Order of two Bloch levels at Y in an orthorhombic lattice with space group Pmc2₁

A particle in the infinite continuum has H = −∇² + V, with

V = 0.4 C₁ − 0.5 C₂ − 0.4 C₃ − 0.5 C₄
C₁ = cos x cos y
C₂ = sin y sin z
C₃ = sin y cos z
C₄ = cos x sin y cos z

The coordinates are the phases bᵢ·r of the cell's reciprocal basis, so ∇² = ∂x² + 1.5∂y² + 2∂z², with energies in units of ħ²b₁²/2m. Reciprocal vectors G = (h, j, l) have integer entries, and |G|² = h² + 1.5j² + 2l².

At Bloch vector k = (0, 1/2, 0), sector A is even under (x, y, z) → (−x, y, z), and odd under (−x, −y, z + π). Sector B is even under (−x, y, z) and (−x, −y, z + π). Bound their lowest levels, E_A and E_B, and Δ = E_B − E_A.

Bounds are rounded outwards (lower ones down, upper ones up). Percentages, and bounds on Δ for this V, come from the printed numbers.

Term by term V ≥ −(0.4×1 + 0.5×1 + 0.4×1 + 0.5×1) = −1.8, and subdividing the cell proves V ≥ v = −1.11.

Sector A has symmetrized waves of kinetic energy 0.375, 1.375, 2.375, …, of which 16 are needed.

function | kinetic energy t | mean square
f₁ = sin(y/2) | 0.375 | 1/2
f₂ = cos x sin(y/2) | 1.375 | 1/4
f₃ = cos(y/2) cos z | 2.375 | 1/4
f₄ = cos(y/2) sin z | 2.375 | 1/4
f₅ = cos x cos(y/2) cos z | 3.375 | 1/8
f₆ = cos x cos(y/2) sin z | 3.375 | 1/8
f₇ = sin(3y/2) | 3.375 | 1/2
f₈ = cos 2x sin(y/2) | 4.375 | 1/4
f₉ = cos x sin(3y/2) | 4.375 | 1/4
f₁₀ = cos(3y/2) cos z | 5.375 | 1/4
f₁₁ = cos(3y/2) sin z | 5.375 | 1/4
f₁₂ = cos 2x cos(y/2) cos z | 6.375 | 1/8
f₁₃ = cos x cos(3y/2) cos z | 6.375 | 1/8
f₁₄ = cos x cos(3y/2) sin z | 6.375 | 1/8
f₁₅ = cos 2x sin(3y/2) | 7.375 | 1/4
f₁₆ = cos 2x cos(3y/2) cos z | 9.375 | 1/8

C₁f₁ = −(1/2) f₂ + (1/2) f₉
C₂f₁ = (1/2) f₄ − (1/2) f₁₁
C₃f₁ = (1/2) f₃ − (1/2) f₁₀
C₄f₁ = (1/2) f₅ − (1/2) f₁₃
Vf₁ = −0.2 f₂ − 0.2 f₃ − 0.25 f₄ − 0.25 f₅ + 0.2 f₉ + 0.2 f₁₀ + 0.25 f₁₁ + 0.25 f₁₃
C₁f₂ = −(1/4) f₁ + (1/4) f₇ − (1/4) f₈ + (1/4) f₁₅
C₂f₂ = (1/2) f₆ − (1/2) f₁₄
C₃f₂ = (1/2) f₅ − (1/2) f₁₃
C₄f₂ = (1/4) f₃ − (1/4) f₁₀ + (1/4) f₁₂ − (1/4) f₁₆
Vf₂ = −0.1 f₁ − 0.125 f₃ − 0.2 f₅ − 0.25 f₆ + 0.1 f₇ − 0.1 f₈ + 0.125 f₁₀ − 0.125 f₁₂ + 0.2 f₁₃ + 0.25 f₁₄ + 0.1 f₁₅ + 0.125 f₁₆

So f₁ has energy θ = 0.375, and squared couplings (after normalization) w₂ = 0.2²/2 = 0.02, w₃ = 0.2²/2 = 0.02, w₄ = 0.25²/2 = 0.03125, w₅ = 0.25²/4 = 0.015625, w₉ = 0.2²/2 = 0.02, w₁₀ = 0.2²/2 = 0.02, w₁₁ = 0.25²/2 = 0.03125 and w₁₃ = 0.25²/4 = 0.015625. Orthogonal to f₁ and f₂, H ≥ t + v ≥ 2.375 − 1.11 = 1.265. So E = 0.263 is a lower bound if the Schur complement of H − E on f₁ and f₂ is nonnegative. Each other function lowers that by at most the product of its couplings over t + v − E, which leaves 1/2 × [[a, b], [b, c]], with
a = 0.112 − 0.05125/1.002 − 0.015625/2.002 − 0.02/3.002 − 0.05125/4.002 − 0.015625/5.002 ≥ 0.0304
c = 0.556 − 0.0078125/1.002 − 0.035625/2.002 − 0.005/3.002 − 0.0078125/4.002 − (189/6400)/5.002 − 0.005/6.002 − (1/256)/8.002 ≥ 0.5195
|b| = |−0.1 − 0.0125/1.002 − 0.0125/2.002 − 0.0125/4.002 − 0.0125/5.002| ≤ 0.1244
As a > 0 and ac ≥ b², E_A ≥ 0.263. From above, f₁ + u f₂ has energy (0.375 − 0.2 u + 0.6875 u²)/(1 + 0.5 u²), and u = 0.2 gives E_A ≤ 0.356.

Sector B starts at t = 0.375, 1.375, 2.375, …, of which 16 are needed.

function | t | mean square
g₁ = cos(y/2) | 0.375 | 1/2
g₂ = cos x cos(y/2) | 1.375 | 1/4
g₃ = sin(y/2) sin z | 2.375 | 1/4
g₄ = sin(y/2) cos z | 2.375 | 1/4
g₅ = cos x sin(y/2) sin z | 3.375 | 1/8
g₆ = cos x sin(y/2) cos z | 3.375 | 1/8
g₇ = cos(3y/2) | 3.375 | 1/2
g₈ = cos 2x cos(y/2) | 4.375 | 1/4
g₉ = cos x cos(3y/2) | 4.375 | 1/4
g₁₀ = sin(3y/2) sin z | 5.375 | 1/4
g₁₁ = sin(3y/2) cos z | 5.375 | 1/4
g₁₂ = cos 2x sin(y/2) cos z | 6.375 | 1/8
g₁₃ = cos x sin(3y/2) sin z | 6.375 | 1/8
g₁₄ = cos x sin(3y/2) cos z | 6.375 | 1/8
g₁₅ = cos 2x cos(3y/2) | 7.375 | 1/4
g₁₆ = cos 2x sin(3y/2) cos z | 9.375 | 1/8

C₁g₁ = (1/2) g₂ + (1/2) g₉
C₂g₁ = (1/2) g₃ + (1/2) g₁₀
C₃g₁ = (1/2) g₄ + (1/2) g₁₁
C₄g₁ = (1/2) g₆ + (1/2) g₁₄
Vg₁ = 0.2 g₂ − 0.25 g₃ − 0.2 g₄ − 0.25 g₆ + 0.2 g₉ − 0.25 g₁₀ − 0.2 g₁₁ − 0.25 g₁₄
C₁g₂ = (1/4) g₁ + (1/4) g₇ + (1/4) g₈ + (1/4) g₁₅
C₂g₂ = (1/2) g₅ + (1/2) g₁₃
C₃g₂ = (1/2) g₆ + (1/2) g₁₄
C₄g₂ = (1/4) g₄ + (1/4) g₁₁ + (1/4) g₁₂ + (1/4) g₁₆
Vg₂ = 0.1 g₁ − 0.125 g₄ − 0.25 g₅ − 0.2 g₆ + 0.1 g₇ + 0.1 g₈ − 0.125 g₁₁ − 0.125 g₁₂ − 0.25 g₁₃ − 0.2 g₁₄ + 0.1 g₁₅ − 0.125 g₁₆

Here θ = 0.375, and w₂ = 0.2²/2 = 0.02, w₃ = 0.25²/2 = 0.03125, w₄ = 0.2²/2 = 0.02, w₆ = 0.25²/4 = 0.015625, w₉ = 0.2²/2 = 0.02, w₁₀ = 0.25²/2 = 0.03125, w₁₁ = 0.2²/2 = 0.02 and w₁₄ = 0.25²/4 = 0.015625. Keeping g₁ and g₂, with E = 0.281 below 2.375 − 1.11:
a = 0.094 − 0.05125/0.984 − 0.015625/1.984 − 0.02/2.984 − 0.05125/3.984 − 0.015625/4.984 ≥ 0.0113
c = 0.547 − 0.0078125/0.984 − 0.035625/1.984 − 0.005/2.984 − 0.0078125/3.984 − (189/6400)/4.984 − 0.005/5.984 − (1/256)/7.984 ≥ 0.5102
|b| = |0.1 − 0.0125/0.984 − 0.0125/1.984 − 0.0125/3.984 − 0.0125/4.984| ≤ 0.0754
As a > 0 and ac ≥ b², E_B ≥ 0.281. From above, g₁ + u g₂ has energy (0.375 + 0.2 u + 0.6875 u²)/(1 + 0.5 u²), and u = −0.2 gives E_B ≤ 0.356.

So far −0.075 ≤ Δ ≤ 0.093, which leaves the order open. Now let P project on a sector's n functions of least kinetic energy, listed above or not. Ritz's upper bound ignores the rest. Schur's lower bound keeps the couplings to them, but lowers V to −1.11 among them. Aronszajn's lowers W = V + 1.11 ≥ 0 to WP(PWP)⁻¹PW, and also bounds the second level, which Temple's inequality needs.

sector | n | Ritz (upper) | Schur | Aronszajn | Temple | (upper − best lower)/splitting | time
A | 1 | 0.38 | 0.14 | 0.16 | −3.84 | 2447% | 3 ms
A | 4 | 0.329 | 0.294 | 0.295 | 0.209 | 378% | 3 ms
A | 9 | 0.319 | 0.298 | 0.299 | 0.235 | 222% | 4 ms
A | 24 | 0.30293 | 0.30282 | 0.30282 | 0.30184 | 1.2% | 5 ms
A | 58 | 0.30283501 | 0.30283461 | 0.30283461 | 0.30282740 | 0.0044% | 9 ms
A | 133 | 0.30283464 | 0.30283463 | 0.30283463 | 0.30283460 | 0.00011% | 29 ms
B | 1 | 0.38 | 0.14 | 0.16 | −3.84 | 2447% | 4 ms
B | 4 | 0.333 | 0.304 | 0.305 | 0.234 | 311% | 4 ms
B | 9 | 0.323 | 0.309 | 0.309 | 0.264 | 156% | 4 ms
B | 24 | 0.311905 | 0.311817 | 0.311818 | 0.310956 | 0.97% | 5 ms
B | 58 | 0.31182499 | 0.31182480 | 0.31182480 | 0.31182139 | 0.0021% | 11 ms

Hence 0.00899016 ≤ Δ ≤ 0.00899036, and A is lower. Among all the levels at this k (uncertified), E_A is band 1 and E_B is band 2.

First-order perturbation theory gives Δ = 0, missing the splitting. Second order gives 0.375 − 0.02/1 − 0.05125/2 − 0.015625/3 − 0.02/4 − 0.05125/5 − 0.015625/6 ≈ 0.3063 for A, which is provably too high, by about 39% of |Δ|. For B it gives 0.375 − 0.02/1 − 0.05125/2 − 0.015625/3 − 0.02/4 − 0.05125/5 − 0.015625/6 ≈ 0.3063, which is provably too low, by about 61% of |Δ|.

By Hellmann–Feynman, ⟨C⟩ is a level's slope in that term's amplitude. Every term has mean 0 in f₁ and g₁. The means in the converged states are uncertified, and the last column is proved.

term | mean in state A | in state B | Δ without the term
C₁ | −0.13 | −0.11 | [−0.000001, 0.000001]
C₂ | 0.08 | 0.08 | [0.00920, 0.00921]
C₃ | 0.08 | 0.06 | [−0.000001, 0.000001]
C₄ | 0.04 | 0.02 | [−0.000001, 0.000001]